Lowest level of a decomino with repulsive walls

· A · · ·
· B C · ·
D E F G H
· I · J ·

In the union of these 10 unit squares, a particle has the energy ∫|∇ψ|² + ∮αψ², so that ∂ψ/∂n + αψ = 0 on the boundary. Here α = 0.5 on every wall. Bound the lowest eigenvalue λ, in the continuum. How does λ respond to a change of one wall?

Bounds are rounded outwards (lower ones down, upper ones up). Gaps come from the printed bounds.

A constant ψ gives λ ≤ (0.5×20)/10 = 1. Along a straight run of squares, the energy per unit probability is at least the lowest level of an interval with the same length and end coefficients.

direction | runs | length | α at the ends | level ≥
along x | A, I, J | 1 | 0.5, 0.5 | 0.9219
along x | BC | 2 | 0.5, 0.5 | 0.4267
along x | DEFGH | 5 | 0.5, 0.5 | 0.1386
along y | ABEI | 4 | 0.5, 0.5 | 0.1850
along y | CF, GJ | 2 | 0.5, 0.5 | 0.4267
along y | D, H | 1 | 0.5, 0.5 | 0.9219

No square's two runs are cheaper than E's, so slicing gives λ ≥ 0.3236.

From above, try a piecewise bilinear ψ with these corner values:

 ·  9  8  ·  ·  ·
 · 13 15 12  ·  ·
 9 15 19 15  9  6
 9 14 15 13 10  6
 ·  9  9  7  8  ·

Summed over A to J, ∫|∇ψ|² = (192 + 112 + 148 + 184 + 84 + 112 + 132 + 76 + 184 + 118)/6 = 671/3 and ∫ψ² = (4650 + 8704 + 8446 + 5062 + 8970 + 8704 + 5034 + 2200 + 5062 + 3304)/36 = 15034/9. The integral of ψ² is 7081/3 where α = 0.5. So λ ≤ 25269/30068 ≤ 0.8404.

Hersch's method gives each shared edge its own number p, and adds p∫ψ² over that edge to the energy on one side and −p∫ψ² on the other, which changes nothing in total. Each square then separates into intervals with these Robin coefficients at their ends (α at walls), and λ is at least the lowest square's level. The table gives each interval's two coefficients and its ground state, with rounded constants and coordinates measured within the square, and adds up the exact levels, each rounded down.

square | x ends: ground state | y ends: ground state | level ≥
A | (0.5, 0.5): cos(0.960x − 0.48) | (−0.427, 0.5): sinh(0.370(1−y) + 0.95) | 0.9219 − 0.1372 = 0.7847
B | (0.5, 0.013): cos(0.665x − 0.65) | (−0.026, 0.427): cos(0.586y + 0.044) | 0.4416 + 0.3429 = 0.7845
C | (−0.013, 0.5): cos(0.642x + 0.020) | (−0.046, 0.5): cos(0.611y + 0.075) | 0.4117 + 0.3730 = 0.7847
D | (0.5, −0.427): sinh(0.370x + 0.95) | (0.5, 0.5): cos(0.960y − 0.48) | −0.1372 + 0.9219 = 0.7847
E | (0.427, 0.009): cos(0.619x − 0.60) | (0.427, 0.026): cos(0.634y − 0.59) | 0.3827 + 0.4017 = 0.7844
F | (−0.009, 0.353): cos(0.552x + 0.016) | (0.5, 0.046): cos(0.692y − 0.63) | 0.3051 + 0.4789 = 0.7840
G | (−0.353, 0.427): sinh(0.274(1−x) + 0.76) | (0.427, 0.5): cos(0.927y − 0.43) | −0.0749 + 0.8586 = 0.7837
H | (−0.427, 0.5): sinh(0.370(1−x) + 0.95) | (0.5, 0.5): cos(0.960y − 0.48) | −0.1372 + 0.9219 = 0.7847
I | (0.5, 0.5): cos(0.960x − 0.48) | (0.5, −0.427): sinh(0.370y + 0.95) | 0.9219 − 0.1372 = 0.7847
J | (0.5, 0.5): cos(0.960x − 0.48) | (0.5, −0.427): sinh(0.370y + 0.95) | 0.9219 − 0.1372 = 0.7847

Hence λ ≥ 0.7837, set by G. Subdividing tightens this. Each row below uses the optimal p on its grid for the lower bound, and Rayleigh–Ritz with piecewise biquadratic functions for the upper one. Graded parts grow as 1:3:5:… from both ends.

parts per side | numbers p | functions | lower | upper | gap/upper | time
1 | 10 | 61 | 0.7845 | 0.7905 | 0.76% | 6 ms
2 equal | 60 | 201 | 0.7872 | 0.7899 | 0.34% | 10 ms
4 graded | 280 | 721 | 0.78879 | 0.78953 | 0.094% | 20 ms
8 graded | 1200 | 2721 | 0.78927 | 0.78947 | 0.025% | 70 ms
16 graded | 4960 | 10561 | 0.789412 | 0.789462 | 0.0063% | 0.4 s

With a single wall changed, the same two methods give these enclosures of λ, for seven of the 18 walls.

wall | α | lower | upper
top of GH | 0.5 → 0 | 0.6910 | 0.6913
left of AB | 0.5 → 0 | 0.6586 | 0.6589
top of D | 0.5 → 0 | 0.7389 | 0.7391
top of C | 0.5 → 0 | 0.7218 | 0.7221
left of I | 0.5 → 0 | 0.7413 | 0.7416
bottom of F | 0.5 → 0 | 0.7198 | 0.7201
bottom of H | 0.5 → 0 | 0.7612 | 0.7614